Exactly solvable pieces for the spin-1 Heisenberg model on the pendant-spin sodalite net, J = (1, −1)

Spins 1 sit on the infinite sodalite net with one extra site hanging from every site. Its 3D cell has twelve sites (A1 to A6, B1 to B6), and A4(0,0,−1) is A4 shifted by (0,0,−1) cells. Each cell's 18 bonds form two symmetry classes:
class 1, J₁ = 1: A1–A2, A1–A3, A1–A4(0,0,−1), A1–A6(0,1,0), A2–A3(−1,0,0), A2–A4, A2–A5(0,1,0), A3–A5(0,0,−1), A3–A6, A4–A5, A4–A6(−1,0,0), A5–A6 (making a connected net)
class 2, J₂ = −1: A1–B1, A2–B2, A3–B4, A4–B3, A5–B5, A6–B6 (to the pendant sites, making dimers)
H = Σ J Sᵢ·Sⱼ counts each bond once, with ħ = 1. Bound the ground-state energy per site, e.

Decimal bounds are rounded outwards (lower ones down, upper ones up). Gaps and percentages come from the printed numbers.

Let cₖ be the mean of ⟨S·S⟩ over class k. The classes have 1 and 1/2 bonds per site, so e = c₁ − (1/2)c₂. An operator inequality on a small piece, averaged over its symmetry copies, constrains c₁ and c₂ in any state. Minimizing e under such constraints gives a lower bound. A piece's sites are numbered as listed, and a sum of spins shares its letter with its quantum number.

Single bonds allow −2 ≤ c₁, c₂ ≤ 1, so e ≥ −5/2, with the optimum c = (−2, 1).

Stars.
(a) On the four-arm star {A1, A2, A3, A4(0,0,−1), A6(0,1,0)}, K = S₂+S₃+S₄+S₅ and T = S₁+K give S₁·K = (1/2)T(T+1) − (1/2)K(K+1) − 1, with minimum −5 at (K, T) = (4, 3) (next −4 at (3, 2), then −3 at (2, 1)). Its four bonds of class 1 give 4c₁ ≥ −5, which the last optimum's −8 violates.
By c₂ ≤ 1 and (a), e = (1/2)(−c₂) + (1/4)(4c₁) ≥ −1/2 − 5/4 = −7/4, now at c = (−5/4, 1).

Complete multipartite pieces.
(b) On the square {A1, A5(0,1,0), A2, A6(0,1,0)} (opposite corners first), K = S₁+S₂, L = S₃+S₄ and T = K+L give K·L = (1/2)T(T+1) − (1/2)L(L+1) − (1/2)K(K+1), with minimum −6 at (K, L, T) = (2, 2, 0) (next −5 at (2, 2, 1)). Its four bonds of class 1 give 4c₁ ≥ −6, which the last optimum's −5 satisfies.
They gain nothing, as c = (−5/4, 1) still satisfies the one inequality kept for these pieces.

Trial states give upper bounds.
Put A2, A3, A5, B2, B4 and B5 down and A1, A4, A6, B1, B3 and B6 up, reversing with each step along the first, second or third axis. Then 12 of 12 and 0 of 6 bonds are antiparallel, so c = (−1, 1) and e ≤ −3/2 = −1.5.
On each antiparallel bond, with i up and j down, now apply exp(−2iθ SˣᵢSʸⱼ), and write s = sin θ, u = cos θ. These gates commute, and a partner of spin S shortens a site's mean spin by u^(2S). Summing 2S over a site's partners gives m = 8 (A1, A2, A3, A4, A5, A6) and 0 (B1, B2, B3, B4, B5, B6). With g = uᵐ⁻¹, a gated bond's ⟨S·S⟩ is multiplied by gᵢgⱼ + s(gᵢ + gⱼ), and any other's by u^(2S) for each partner that its ends don't share:
  c₁ = −u¹⁴ − 2su⁷
  c₂ = u⁸
At s = 0.1, c ≈ (−1.12515, 0.96060) and e ≤ −1.6054.

Each row keeps the pieces above it, except in the last column. Gaps run from the exact fractions above to the −1.6054 of the gated state, relative to its magnitude.
pieces added | inequalities kept for these pieces (the strongest for each left side) | e ≥ | gap | e ≥ from these and single bonds
single bonds | 4 | −2.5000 | 56% | −2.5000
stars | 5 | −1.7500 | 9.0% | −1.7500
complete multipartite pieces | 1 | −1.7500 | 9.0% | −2.0000
The last column also rests on:
  for complete multipartite pieces, e = (1/2)(−c₂) + (1/4)(4c₁) ≥ −1/2 − 3/2 = −2
Of the inequalities kept in all rows together, four aren't printed above, as no bound in the table needs them.

So −1.7500 ≤ e ≤ −1.6054. The gated state leaves slack 0.0394 in c₂ ≤ 1 and 0.4994 in (a). Multiplied by 1/2 and 1/4, that is 14% and 86% of the gap of 0.1446. With e ≤ −1.6054, the inequalities above force −1.250 ≤ c₁ ≤ −1.105; c₂ ≥ 0.710. Separable pairs have c₁ ≥ −1, so there are entangled bonds in class 1.